Ground-state phase diagram of the Ising model on the triangles-in-kagome lattice

The infinite triangles-in-kagome lattice has sites (2,0), (0,2), (2,2) of type A and (−1,−1), (2,−1), (1,1), (2,1), (−1,2), (1,2) of type B, repeated with periods (4,0) and (0,4), with metric R² = x² + xy + y². Each site has a spin σ = ±1, and H = Σ J σᵢσⱼ, counting each pair once, with couplings labelled by symmetry class.

class | R² | example | pairs per site
1 | 1 | (2,0) to (1,1), A–B | 4/3
1′ | 1 | (1,1) to (2,1), B–B | 2/3
2′ | 3 | (2,−1) to (1,1), B–B | 2/3
3′ | 4 | (3,−1) to (1,1), B–B | 2/3

Bound the ground-state energy per site, E₀, for all real J₁, J₁′, J₂′ and J₃′.

With spatial averages C = ⟨σᵢσⱼ⟩, the energy per site is E = (4/3)J₁C₁ + (2/3)J₁′C₁′ + (2/3)J₂′C₂′ + (2/3)J₃′C₃′. An inequality that holds in every state of a small cluster can be averaged over all the cluster's symmetry images. That makes it a linear constraint on these moments in any configuration, periodic or not. Below, a, b, c, … are the values on a cluster's sites, in order, and brackets give the classes of their pairs.

On the straight row a (3,−1), b (2,0), c (1,1) [ab, bc in class 1; ac in 3′], ⟨(a−b+c)²⟩ = 3 − 4C₁ + 2C₃′ ≥ 1, as the sum is odd, so L₁ = 1 − 2C₁ + C₃′ ≥ 0.
On the triangle a (2,−1), b (2,0), c (1,1) [ab, bc in 1; ac in 2′], (a−b+c)² ≥ 1 gives L₂ = 1 − 2C₁ + C₂′ ≥ 0.
On (2,0), (1,1), (2,1) [ab, ac in 1; bc in 1′], (b+c−a)² ≥ 1 gives L₃ = 1 − 2C₁ + C₁′ ≥ 0.
On (2,−1), (1,1), (2,1) [bc in 1′; ab in 2′; ac in 3′], (a−b+c)² ≥ 1 gives L₄ = 1 − C₁′ − C₂′ + C₃′ ≥ 0.
On the sites of L₄, (a+b−c)² ≥ 1 gives L₅ = 1 − C₁′ + C₂′ − C₃′ ≥ 0.
On the sites of L₄, (b+c−a)² ≥ 1 gives L₆ = 1 + C₁′ − C₂′ − C₃′ ≥ 0.
On (1,1), (2,1), (1,2) [all pairs in class 1′], (a+b+c)² ≥ 1 gives L₇ = 1 + 3C₁′ ≥ 0.
On the sites of L₁, (a+b+c)² ≥ 1 gives L₈ = 1 + 2C₁ + C₃′ ≥ 0.
On the sites of L₂, (a+b+c)² ≥ 1 gives L₉ = 1 + 2C₁ + C₂′ ≥ 0.
On the sites of L₃, (a+b+c)² ≥ 1 gives L₁₀ = 1 + 2C₁ + C₁′ ≥ 0.
On a (2,−1), b (3,−1), c (2,0), d (1,1), e (2,1) [ac, bc, cd, ce in 1; ab, de in 1′; ad, be in 2′; ae, bd in 3′], ⟨(a+b−c+d+e)²⟩ = 5 − 8C₁ + 4C₁′ + 4C₂′ + 4C₃′ ≥ 1, so L₁₁ = 1 − 2C₁ + C₁′ + C₂′ + C₃′ ≥ 0.
On the sites of L₁₁, ⟨(a+b+c+d+e)²⟩ = 5 + 8C₁ + 4C₁′ + 4C₂′ + 4C₃′ ≥ 1, so L₁₂ = 1 + 2C₁ + C₁′ + C₂′ + C₃′ ≥ 0.

These enclose a polytope with 15 vertices. As E is linear, its least value at a vertex bounds E₀ from below.

vertex | k with Lₖ = 0 | C₁ | C₁′ | C₂′ | C₃′ | E
I | 1, 2, 3, 4, 5, 6 | 1 | 1 | 1 | 1 | (4J₁ + 2J₁′ + 2J₂′ + 2J₃′)/3
II | 1, 3, 7, 11 | 1/3 | −1/3 | 1/3 | −1/3 | (4J₁ − 2J₁′ + 2J₂′ − 2J₃′)/9
III | 2, 3, 5, 6, 7 | 1/3 | −1/3 | −1/3 | 1 | (4J₁ − 2J₁′ − 2J₂′ + 6J₃′)/9
IV | 1, 2, 4, 5, 8, 9, 11, 12 | 0 | 1 | −1 | −1 | (2J₁′ − 2J₂′ − 2J₃′)/3
V | 1, 4, 7, 8, 11, 12 | 0 | −1/3 | 1/3 | −1 | (2J₂′ − 2J₁′ − 6J₃′)/9
VI | 7, 8, 10, 12 | −1/3 | −1/3 | 1/3 | −1/3 | (2J₂′ − 4J₁ − 2J₁′ − 2J₃′)/9
VII | 5, 6, 7, 9, 10 | −1/3 | −1/3 | −1/3 | 1 | (6J₃′ − 4J₁ − 2J₁′ − 2J₂′)/9
VIII | 4, 5, 6, 8, 9, 10 | −1 | 1 | 1 | 1 | (2J₁′ + 2J₂′ + 2J₃′ − 4J₁)/3
IX | 1, 2, 3, 11 | 1/2 | 0 | 0 | 0 | 2J₁/3
X | 1, 3, 4, 6, 7 | 1/3 | −1/3 | 1 | −1/3 | (4J₁ − 2J₁′ + 6J₂′ − 2J₃′)/9
XI | 2, 5, 7, 9, 11, 12 | 0 | −1/3 | −1 | 1/3 | (2J₃′ − 2J₁′ − 6J₂′)/9
XII | 4, 6, 7, 8, 10 | −1/3 | −1/3 | 1 | −1/3 | (6J₂′ − 4J₁ − 2J₁′ − 2J₃′)/9
XIII | 8, 9, 10, 12 | −1/2 | 0 | 0 | 0 | −2J₁/3
XIV | 2, 3, 7, 11 | 1/3 | −1/3 | −1/3 | 1/3 | (4J₁ − 2J₁′ − 2J₂′ + 2J₃′)/9
XV | 7, 9, 10, 12 | −1/3 | −1/3 | −1/3 | 1/3 | (2J₃′ − 4J₁ − 2J₁′ − 2J₂′)/9

Periodic structures realize these:
I: σ = +1 everywhere.
II: σ = +1 only at (1,1), (0,2), (3,2), with periods (4,0), (0,4) (9-site cell).
III: σ = +1 only at (2,0), (2,1), (2,3), with periods (4,0), (0,4) (9-site cell).
IV: σ = +1 only at (2,2), (3,2), (2,3), (3,3), with periods (4,0), (0,4) (9-site cell).
V: σ = +1 only at (1,2), (2,3), (3,3), with periods (4,0), (0,4) (9-site cell).
VI: σ = +1 only at (2,1), (1,2), (3,2), (3,3), with periods (4,0), (0,4) (9-site cell).
VII: σ = +1 only where y ≡ 1 mod 2 (9-site cell).
VIII: σ = +1 on type A and σ = −1 on type B.
IX: σ = −1 only at (1,1), (0,2), (3,2), (3,3), (2,4), (1,5), (2,5), with periods (4,0), (−4,8) (18-site cell).
X: σ = −1 only at (1,−2), (2,−1), (3,−1), (2,0), (1,1), (2,1), (0,2), (2,2), (3,2), with periods (4,0), (−4,8) (18-site cell).
XI: σ = −1 only at (1,−2), (3,−2), (2,0), (1,1), (2,1), (0,2), (2,3), (3,3), (2,4), with periods (4,0), (−4,8) (18-site cell).
XII: σ = −1 only where 2x + y ≡ 0, 2, 3, 5 mod 8 (18-site cell).
XIII: σ = −1 only at (1,−2), (3,−2), (2,−1), (3,−1), (1,1), (0,2), (2,2), (2,3), (2,4), with periods (4,0), (−4,8) (18-site cell).
XIV: σ = +1 only at (2,−8), (1,−7), (2,−7), (3,−5), (2,−4), (1,−3), (2,−3), (3,−1), (2,0), (1,1), (0,2), (1,2), (3,2), (2,5), (3,7), (0,10), (1,10), (3,10), (3,11), with periods (4,0), (−8,20) (45-site cell).
XV: σ = +1 only at (2,−8), (1,−7), (2,−6), (3,−6), (3,−5), (1,−3), (1,−2), (3,−2), (2,0), (2,1), (0,2), (3,2), (2,3), (2,4), (1,6), (3,6), (3,7), (2,8), (1,9), (2,10), (3,10), (3,11), with periods (4,0), (−8,20) (45-site cell).

As all 15 are realized, the bound is always exact. A realized vertex is a ground state wherever no adjacent vertex (in brackets) is lower, for example:
XIII: J₁ + J₁′ ≥ J₂′ + J₃′ (IV), J₁ + J₂′ ≥ J₁′ + J₃′ (VI), J₁′ + J₂′ + J₃′ ≥ J₁ (VIII), J₁ + J₃′ ≥ J₁′ + J₂′ (XV).
XIV: J₂′ ≥ J₃′ (II), J₃′ ≥ 0 (III), J₁ + J₁′ + J₂′ ≥ J₃′ (IX), J₁ + J₂′ ≤ 0 (XI).
XV: J₂′ ≥ J₃′ (VI), J₃′ ≥ 0 (VII), J₁ ≥ J₂′ (XI), J₁′ + J₂′ ≥ J₁ + J₃′ (XIII).

The last table starts from the box in which each moment has its own range, and admits the Lₖ by cluster size. It counts the region's vertices and those that a structure realizes. The searches whose results were kept took 0.4 s.

inequalities | vertices | realized | relative volume
none | 16 | 2 | 11.0
up to 3 sites | 12 | 9 | 1.09
up to 5 sites | 15 | 15 | 1.00